Is there a gap in a qubit chain with the moves 010 ↔ 100 and 011 ↔ 101?

Each site of an infinite chain has the states |0⟩, |1⟩, and H = Σhᵢ, where hᵢ acts on 3 consecutive sites as P₁ + P₂, with orthogonal projectors on
P₁: 2|010⟩ + 3|100⟩
P₂: |011⟩ − |101⟩
Bound Δ, the infimum of the positive spectrum over all finite defects and domain walls between zero-energy states.

Lower bounds on the levels εₘ are rounded down.

The moves conserve the count N(1). Up to period 3, the repeating patterns on which no term acts are 0 and 1.

On 4 sites, h₁+h₂ splits the strings on which it acts into connected classes:
0010 0100 1000: [[4,6,0], [6,13,6], [0,6,9]]/13, eigenvalues 0, 7/13, 19/13
0011 0101 1001 (and 1 more with this spectrum): [[13,−13,0], [−13,21,12], [0,12,18]]/26, characteristic polynomial x(13x² − 26x + 11), eigenvalues 0, (13 − √26)/13, (13 + √26)/13
0111 1011 1101: [[1,−1,0], [−1,2,−1], [0,−1,1]]/2, eigenvalues 0, 1/2, 3/2

On 5 sites, h₁+h₂+h₃ has these lowest classes:
00010 00100 01000 10000: [[4,6,0,0], [6,13,6,0], [0,6,13,6], [0,0,6,9]]/13, characteristic polynomial x(x − 1)(169x² − 338x + 97), eigenvalues 0, (13 − 6√2)/13, 1, (13 + 6√2)/13
00110 01010 01100 10010 10100 11000: [[13,−13,0,0,0,0], [−13,29,12,12,0,0], [0,12,31,0,−13,0], [0,12,0,26,12,0], [0,0,−13,12,39,12], [0,0,0,0,12,18]]/26, eigenvalues 0.0856, 0.323, 0.750, 0.872, …
00111 01011 01101 10011 10101 11001: [[13,−13,0,0,0,0], [−13,34,−13,12,0,0], [0,−13,26,0,−13,0], [0,12,0,31,−13,0], [0,0,−13,−13,34,12], [0,0,0,0,12,18]]/26, characteristic polynomial 2704x⁶ − 16224x⁵ + 35932x⁴ − 36400x³ + 17261x² − 3438x + 225, eigenvalues 0.129, 0.248, 0.749, 0.866, …
01110 10110 11010 11100: [[13,−13,0,0], [−13,26,−13,0], [0,−13,21,12], [0,0,12,18]]/26, characteristic polynomial x(x − 1)(52x² − 104x + 31), eigenvalues 0, (26 − √273)/26, 1, (26 + √273)/26
01111 10111 11011 11101: [[1,−1,0,0], [−1,2,−1,0], [0,−1,2,−1], [0,0,−1,1]]/2, characteristic polynomial x(x − 1)(2x² − 4x + 1), eigenvalues 0, (2 − √2)/2, 1, (2 + √2)/2

Lower bounds. Let εₘ be the least nonzero level of m consecutive terms with open ends. Terms more than 2 apart commute, so their products are ≥ 0, and ‖h‖ ≤ 1. Squaring the block and adding its translates, as Knabe did, then gives Δ ≥ (mεₘ − 2²)/(m − 2), which no length below makes positive. A semidefinite program also looks for a γ for which H² − γH splits into positive m-term pieces and positive distant products, so Δ ≥ γ.
m | largest matrix | εₘ ≥ | in the class of | unknowns in the program | γ | seconds
3 | 6 | 0.0856 | 00110 | 12 | fails (≈ −0.76) | 0.02
4 | 10 | 0.0869 | 000110 | 66 | fails (≈ −0.25) | 0.02
5 | 20 | 0.0860 | 0000110 | 260 | none | 0.05
6 | 35 | 0.0850 | 00000110 | – | not run | 0.02
7 | 70 | 0.0761 | 011111111 | – | not run | 0.03
8 | 126 | 0.0603 | 0111111111 | – | not run | 0.08
9 | 252 | 0.0489 | 01111111111 | – | not run | 0.2

Upper bounds. H maps a finite defect in such patterns only to other shapes and positions of it, and any positive level among these is at least Δ (z is the Bloch phase per step, tried at ±1). A search of hundreds of defects for low levels gave these examples:
- …000 1 000… only hops, in steps of 1. On it 13H = 13 + 6z + 6z⁻¹. At z = −1 this is 1/13.
- …111 0 111… only hops, in steps of 1. On it 2H = 2 − z − z⁻¹. Its rank is 0 at z = 1 but 1 at z = −1. So a band rises continuously from zero, as about 0.50 times the squared change in wave number.

Hence Δ = 0, and no block of any length could give a positive bound.